Charge transfer with three strictly correlated electrons on 8 sites of a Lieb lattice

A finite lattice model has three electrons, at most two per site. The sites are A (2,0), B (4,0), C (0,1), D (1,1), E (2,1), F (3,1), G (4,1), H (4,2):

      A   B
  C D E F G
          H

The Coulomb pair energy 120/r is rounded to w = 120, 85, 60, 54, 42, 40, 38, 30, 29 at squared distances r² = 1, 2, 4, 5, 8, 9, 10, 16, 17. A pair on one site has w = 180. For 0 ≤ x ≤ 0.8 the mean occupations are ρ = A 0.8 − x, B 0.4, C 0.3, D 0.3, E x, F 0.3, G 0.5, H 0.4. A plan is a mixture of configurations (lists of occupied sites) with these means, and V(x) is the least mean repulsion of any plan.

The pair energies are
    A   B   C   D   E   F   G   H
A 180  60  54  85 120  85  54  42
B     180  29  38  54  85 120  60
C         180 120  60  40  30  29
D             180 120  60  40  38
E                 180 120  60  54
F                     180 120  85
G                         180 120
H                             180

Lower bounds. For a potential u on the sites, let c be the least of repulsion minus summed u over the 112 configurations. Averaging over a plan gives V(x) ≥ c + Σ u_i ρ_i(x), a line of slope u_E − u_A. Each u below is optimal at the stated x, and a configuration that attains c is in brackets.
1. At x = 0, u = (70, 61, 0, 41, 76, 111, 98, 61) has c = 162 − 192 = −30 (ABH) and Σuρ = 199.4 + 6x, so V ≥ 169.4 + 6x.
2. At x = 0.8, u = (84, 55, 0, 70, 146, 146, 92, 55) has c = 234 − 322 = −88 (AEG) and Σuρ = 222 + 62x, so V ≥ 134 + 62x.
3. Lines 1 and 2 cross at x ≈ 0.63, where u = (84, 55, 0, 55, 110, 125, 92, 55) has c = 179 − 231 = −52 (ADG) and Σuρ = 211.2 + 26x, so V ≥ 159.2 + 26x.
4. Lines 1 and 3 cross at x = 0.51, where u = (70, 55, 0, 41, 82, 111, 92, 55) has c = 138 − 162 = −24 (ACG) and Σuρ = 191.6 + 12x, so V ≥ 167.6 + 12x.

Upper bounds. At both ends, and wherever the highest line changes, a plan attains it:
x = 0: 0.3 ABH + 0.3 ACG + 0.1 ADG + 0.1 AFH + 0.1 BDF + 0.1 DFG costs 0.3·162 + 0.3·138 + 0.1·179 + 0.1·212 + 0.1·183 + 0.1·220 = 169.4.
Lines 1 and 4, x = 1.8/6 = 0.3: 0.3 ACG + 0.3 BEH + 0.1 ADG + 0.1 AFH + 0.1 BDF + 0.1 DFG costs 0.3·138 + 0.3·168 + 0.1·179 + 0.1·212 + 0.1·183 + 0.1·220 = 171.2.
Lines 4 and 3, x = 8.4/14 = 0.6: 0.3 BEH + 0.3 CEG + 0.1 ADG + 0.1 AFH + 0.1 BDF + 0.1 DFG costs 0.3·168 + 0.3·150 + 0.1·179 + 0.1·212 + 0.1·183 + 0.1·220 = 174.8.
Lines 3 and 2, x = 25.2/36 = 0.7: 0.3 BEH + 0.3 CEG + 0.1 AEG + 0.1 BDF + 0.1 DFG + 0.1 DFH costs 0.3·168 + 0.3·150 + 0.1·234 + 0.1·183 + 0.1·220 + 0.1·183 = 177.4.
x = 0.8: 0.3 BEH + 0.3 CEG + 0.1 BEF + 0.1 DEG + 0.1 DFG + 0.1 DFH costs 0.3·168 + 0.3·150 + 0.1·259 + 0.1·220 + 0.1·220 + 0.1·183 = 183.6.
Mixing neighbouring plans attains it in between, so V is exact throughout. Its greatest sag below its end-to-end chord is 5.25, and relative to that the largest gap was 47% with 2 lines and 24% with 3.

At a kink two potentials are optimal, so their difference stops a combination of counts n from fluctuating:
x | slope | in every optimal plan
0.3 | 6 → 12 | n(E) − n(BGH) = −1
0.6 | 12 → 26 | 2n(E) + n(ADF) = 2
0.7 | 26 → 62 | 12n(E) + 7n(F) + 5n(D) = 12, and also n(DE) = 1
For any bias b between 26 and 62, V(x) − bx is least at x = 0.7.